Weighted clusters for the transverse-field Ising ferromagnet on a bond-depleted checkerboard lattice, J = (−1, −1, −1), h = 3

Spins 1/2 with Pauli matrices X, Y, Z sit on an infinite checkerboard lattice with 1/3 of its bonds removed. Its 2D cell has two sites (A, B), and B(0,1) is B shifted by (0,1) cells. Each cell's four bonds form three symmetry classes:
class 1, J₁ = −1: A–B, A–B(0,1) (making chains)
class 2, J₂ = −1: A–A(0,1) (making chains)
class 3, J₃ = −1: B–B(1,0) (making chains)
H = Σ J ZᵢZⱼ − h Σ Xᵢ counts each bond once, with h = 3. Bound the ground-state energy per site, e.

Bounds are rounded outwards (lower ones down, upper ones up), and a tiny safety margin can shift even round values. Gaps and percentages come from the printed numbers.

Let z₁, z₂, z₃ be the means of ⟨ZZ⟩ over each class and x(A), x(B) those of ⟨X⟩ over each letter's sites. Then e = −z₁ − 0.5 z₂ − 0.5 z₃ − 1.5 x(A) − 1.5 x(B). A site's X term anticommutes with its half of its bonds, of norm 2 at an A site and 2 at a B site. Their squares add, so e ≥ −(1/2)√(3² + 2²) − (1/2)√(3² + 2²) ≥ −3.6056.

Any state bounds e from above. These repeat a unit along the given cell vectors, perhaps with commuting or disjoint gates on top, so that interval arithmetic can evaluate them on the infinite lattice.
optimized unit | repeated by | e ≤
two unentangled spins | (1,0) (0,1) | −3.125 + 10⁻⁶
two spins with 4 commuting gates exp(−iθSᶻSᶻ), one a bond, in local axes | (1,0) (0,1) | −3.1870
one 16-site cluster | (2,2) (2,−2) | −3.1724
one 16-site cluster joined by four 4-site gates | (2,2) (2,−2) | −3.1968

For Anderson's cluster bound, spread one cell's total couplings, −2 for z₁, −1 for z₂, −1 for z₃, −3 for x(A) and −3 for x(B), over the matching terms in a cluster, to make an operator W. Averaged over its symmetry copies, ⟨W⟩ = 2e in the ground state, so e ≥ λ/2 for its lowest eigenvalue λ. The weights can be tuned, and other terms added with weights that cancel over equivalent places, since neither changes that average. These are four of 34 clusters tried with tuned weights, each the best trade-off of bound and simplicity in its size range, except IV, picked as a weaker contrast:
I, a class-1 bond with four of its five neighbours: A, B, A(0,−1), B(0,1), A(0,1), B(−1,0)
II, a class-1 bond with its five neighbours and one further site: A, B, A(0,−1), B(0,1), A(0,1), B(−1,0), B(1,0), B(0,−1)
III, B with its four neighbours and six further sites: B, B(−1,0), B(1,0), A, A(0,−1), B(0,1), B(0,−1), A(0,1), A(0,−2), A(−1,0), A(−1,−1)
IV, a class-3 bond with five of its six neighbours and four further sites: B, B(1,0), B(2,0), A(1,0), A(1,−1), A, A(0,−1), B(0,1), B(0,−1), B(1,1), B(1,−1)

The table has certified lower bounds on e, with the number of free weights in brackets. The gap is from a row's best bound to the best trial state's energy, relative to that energy's magnitude, 3.1968.
cluster | sites | bonds by class | equal weights | tuned weights | added pair terms | added three-site terms | gap | seconds
I | 6 | 4+2+1 | −3.3712 | −3.2958 (8) | −3.2898 (22) | −3.2894 (65) | 2.9% | 0.3
II | 8 | 5+2+2 | −3.3569 | −3.2600 (12) | −3.2557 (48) | not run | 1.8% | 0.7
III | 11 | 8+4+2 | −3.3445 | −3.2425 (11) | −3.2364 (41) | not run | 1.2% | 3
IV | 11 | 8+2+4 | −3.3111 | −3.2738 (11) | −3.2645 (47) | not run | 2.1% | 3
On III, tuned weights close 69% of the gap from −3.3445 and added pair terms 4.1%. The 8 sites of II beat the 11 of IV by 0.0088.

Number the sites of III from 1 to 11. Each row's terms share its weight evenly.
for | terms | equal weight | mean in a ground state of that W | tuned weight
z₁ | 1–4, 1–5 | −0.5 | 0.429 | −1.31
z₁ | 2–10, 2–11 | −0.5 | 0.355 | −0.17
z₁ | 4–6, 5–7 | −0.5 | 0.344 | −0.55
z₁ | 6–8, 7–9 | −0.5 | 0.323 | 0.03
z₂ | 4–5 | −0.25 | 0.424 | −0.47
z₂ | 4–8, 5–9 | −0.5 | 0.370 | −0.55
z₂ | 10–11 | −0.25 | 0.346 | 0.02
z₃ | 1–2 | −0.5 | 0.493 | −0.56
z₃ | 1–3 | −0.5 | 0.457 | −0.44
x(A) | 4, 5 | −1 | 0.787 | −2.77
x(A) | 8, 9 | −1 | 0.899 | −0.23
x(A) | 10, 11 | −1 | 0.898 | 0
x(B) | 1 | −0.6 | 0.713 | −2.05
x(B) | 2 | −0.6 | 0.798 | −0.51
x(B) | 3 | −0.6 | 0.880 | −0.21
x(B) | 6, 7 | −1.2 | 0.910 | −0.23
Equal weights let x(B) be 0.713 on site 1 but 0.910 on the equivalent site 6. Tuning gives these two terms the weights −2.1 and −0.12, and both means become 0.860 in a mixture of the tuned W's lowest states. With these rounded weights, interval Cholesky factorization proves W ≥ −6.4870, so e ≥ −3.2435. The table's −3.2425 comes from a separate certificate, with the weights tuned to seven decimals.

That optimum still tells apart operators that the lattice makes equivalent. Added terms equalize the set below, the best of up to four tried, using two of the 30 further free weights.
added terms | mean beforehand | weight
Z₁Z₁₀, Z₁Z₁₁ | 0.220 | −0.13
Z₃Z₄, Z₃Z₅ | 0.266 | 0.09
Z₆Z₁₀, Z₇Z₁₁ | 0.297 | 0.04
The 16 earlier weights are now −1.4, −0.1, −0.54, 0.04, −0.47, −0.55, 0.02, −0.52, −0.48, −2.75, −0.24, −0.01, −2.24, −0.4, −0.18, −0.18. With this rounding, W ≥ −6.4816, so e ≥ −3.2408, a gain of 0.0027. The table's −3.2364 comes from a separate certificate, with all 41 free weights tuned to seven decimals.

The best lower bound is the table's entry for III with added pair terms, whose certificate isn't printed. So −3.2364 ≤ e ≤ −3.1968, which is 0.0718 to 0.1114 below the unentangled state's −3.125. Quantum Monte Carlo on 968 sites at temperature 1/10 gives an uncertified −3.2018 ± 0.0008, 87% of the way from the lower bound to the upper.
uncertified mean | optimum of cluster III | best trial state | difference × coefficient in e
z₁ | 0.3244 | 0.3157 | 0.0087
z₂ | 0.3263 | 0.3119 | 0.0072
z₃ | 0.3237 | 0.2863 | 0.0187
x(A) | 0.8631 | 0.8586 | 0.0068
x(B) | 0.8615 | 0.8627 | −0.0018
The last column adds up to 0.0396, which is cluster III's gap.

Retuning cluster III, without added terms, at other values of h gives these bounds, beside some of its uncertified means:
h | e ≥ | x(A) | x(B)
0 | −2.0001 | 0.00 | 0.00
1 | −2.1260 | 0.25 | 0.25
2 | −2.5197 | 0.55 | 0.55
4 | −4.1561 | 0.95 | 0.95
5 | −5.1168 | 0.97 | 0.97
7 | −7.0787 | 0.99 | 0.99
Used as a trial state at another h, the original ground state has energy e + (−0.5 x(A) − 0.5 x(B))(h − 3), which can't be below that row's bound. Since e ≤ −3.1968, h = 4 gives 0.5 x(A) + 0.5 x(B) ≤ (−4.1561 + 3.1968)/(−1) ≤ 0.960 and h = 2 gives 0.5 x(A) + 0.5 x(B) ≥ (−2.5197 + 3.1968)/1 ≥ 0.677.